Casimir bounds for Mn₆ as a Möbius ladder with 3 rungs

All 6 sites are Mn²⁺ (s = 5/2). H = Σ J Sᵢ·Sⱼ over 9 bonds (model values, cm⁻¹):
J = 6 on 1–4, 2–5, 3–6
J = 2 on 1–2, 3–4, 5–6
J = 1 on 1–6, 2–3, 4–5
Bound E₀, the lowest of its 46,656 energies, by splitting H into solvable pieces.

Bounds are rounded outwards (lower ones down, upper ones up). Gaps, the slack and its shares come from the printed numbers.

If H is a sum of pieces, E₀ is at least the sum of their lowest eigenvalues. S(A) sums the spins on the sites A, so S(A)² = Σ s(s+1) + 2Σ Sᵢ·Sⱼ. Two such spins of sizes a and b, coupled to c (written a ⊗ b → c), have S(A)·S(B) = [c(c+1) − a(a+1) − b(b+1)]/2. Images are under the 6 symmetries generated by (1 2)(3 6)(4 5) and (1 3 5)(2 4 6).

Minimizing each bond, E₀ ≥ −3×2×(5/2)×(5/2 + 1) − 3×6×(5/2)×(5/2 + 1) − 3×(5/2)×(5/2 + 1) = −236.25. That would need S₁·S(2,4,6) = −3×8.75 = −26.25, below its minimum −21.25.

A star is a site with some of its neighbours. A linear program shares the couplings among stars:
  0.5 S₁·S(2,4,6) ≥ −0.5×(5/2)×(15/2 + 1) = −10.625; likewise S₂·S(1,3,5), S₃·S(2,4,6), S₄·S(1,3,5), S₅·S(2,4,6) and S₆·S(1,3,5)
  0.5 S₁·S(2,4) ≥ −0.5×(5/2)×(5 + 1) = −7.5; likewise S₂·S(1,5), S₃·S(4,6), S₄·S(1,3), S₅·S(2,6) and S₆·S(3,5)
  4 S₁·S₄ ≥ −4×(5/2)×(5/2 + 1) = −35; likewise S₂·S₅ and S₃·S₆
Pairs in several pieces get their full J: 4×0.5 = 2 on 1–2; 4 + 4×0.5 = 6 on 1–4; 2×0.5 = 1 on 1–6 (and pairs equivalent by symmetry). So E₀ ≥ −6×10.625 − 6×7.5 − 3×35 = −213.75. Bicliques such as S(1,3,5)·S(2,4,6) gain nothing.

Any state's mean energy bounds E₀ from above. A collinear state with 2, 4, 6 down satisfies every bond and gives −3×37.5 − 3×12.5 − 3×6.25 = −168.75. In a coupled state Sᵢ acts as gᵢS(A) (projection theorem), with g = 1 at first. Joining A to B adds the energy K times the product S(A)·S(B), where K = Σ J gᵢgⱼ over the bonds between them:
  Align S(1,3,5) to 15/2: g = 1/3.
  Align S(2,4,6) to 15/2: g = 1/3.
  S(1,3,5) with S(2,4,6), 15/2 ⊗ 15/2 → 0: product (0 − 63.75 − 63.75)/2 = −63.75, K = 3×2×(1/3)×(1/3) + 3×6×(1/3)×(1/3) + 3×1×(1/3)×(1/3) = 3, energy −191.25.
So E₀ ≤ −191.25, with S = 0.

method | certified E₀ | relative gap to −198.58
9 bonds | ≥ −236.25 | 19%
+ 24 stars | ≥ −213.75 | 7.6%
+ 16 bicliques | ≥ −213.75 | 7.6%
+ mixtures of S(A)², S(B)², S(A)·S(B) (<0.1 s) | ≥ −213.75 | 7.6%
SDP, ⟨O†O⟩ ≥ 0 for O linear in the spins (4 moments, <0.1 s) | ≥ −236.26 | 19%
SDP, O quadratic (30 moments, <0.1 s) | ≥ −199.00 | 0.21%
collinear | ≤ −168.75 | 15%
coupled | ≤ −191.25 | 3.7%
diagonalization (blocks ≤ 609, 0.3 s) | −198.59 to −198.58 | 0

Uncertified ⟨Sᵢ·Sⱼ⟩, averaged over images, in the ground state (coupled state in brackets): −6.34 (−7.08) on 1–2, −7.91 (−7.08) on 1–4, −6.03 (−7.08) on 1–6. The last split's slack, −198.58 + 213.75 = 15.17, divides among its pieces by how far their means in that state (from unrounded correlations) exceed their minima:
piece | mean | minimum | share with images
4 S₁·S₄ | −31.65 | −35 | 66%
0.5 S₁·S(2,4,6) | −10.15 | −10.625 | 19%
0.5 S₁·S(2,4) | −7.13 | −7.5 | 15%

Diagonalization finds S = 0 for the ground state. It puts other total spins, led by 1, above −195.43, so at least 3.15 cm⁻¹ higher.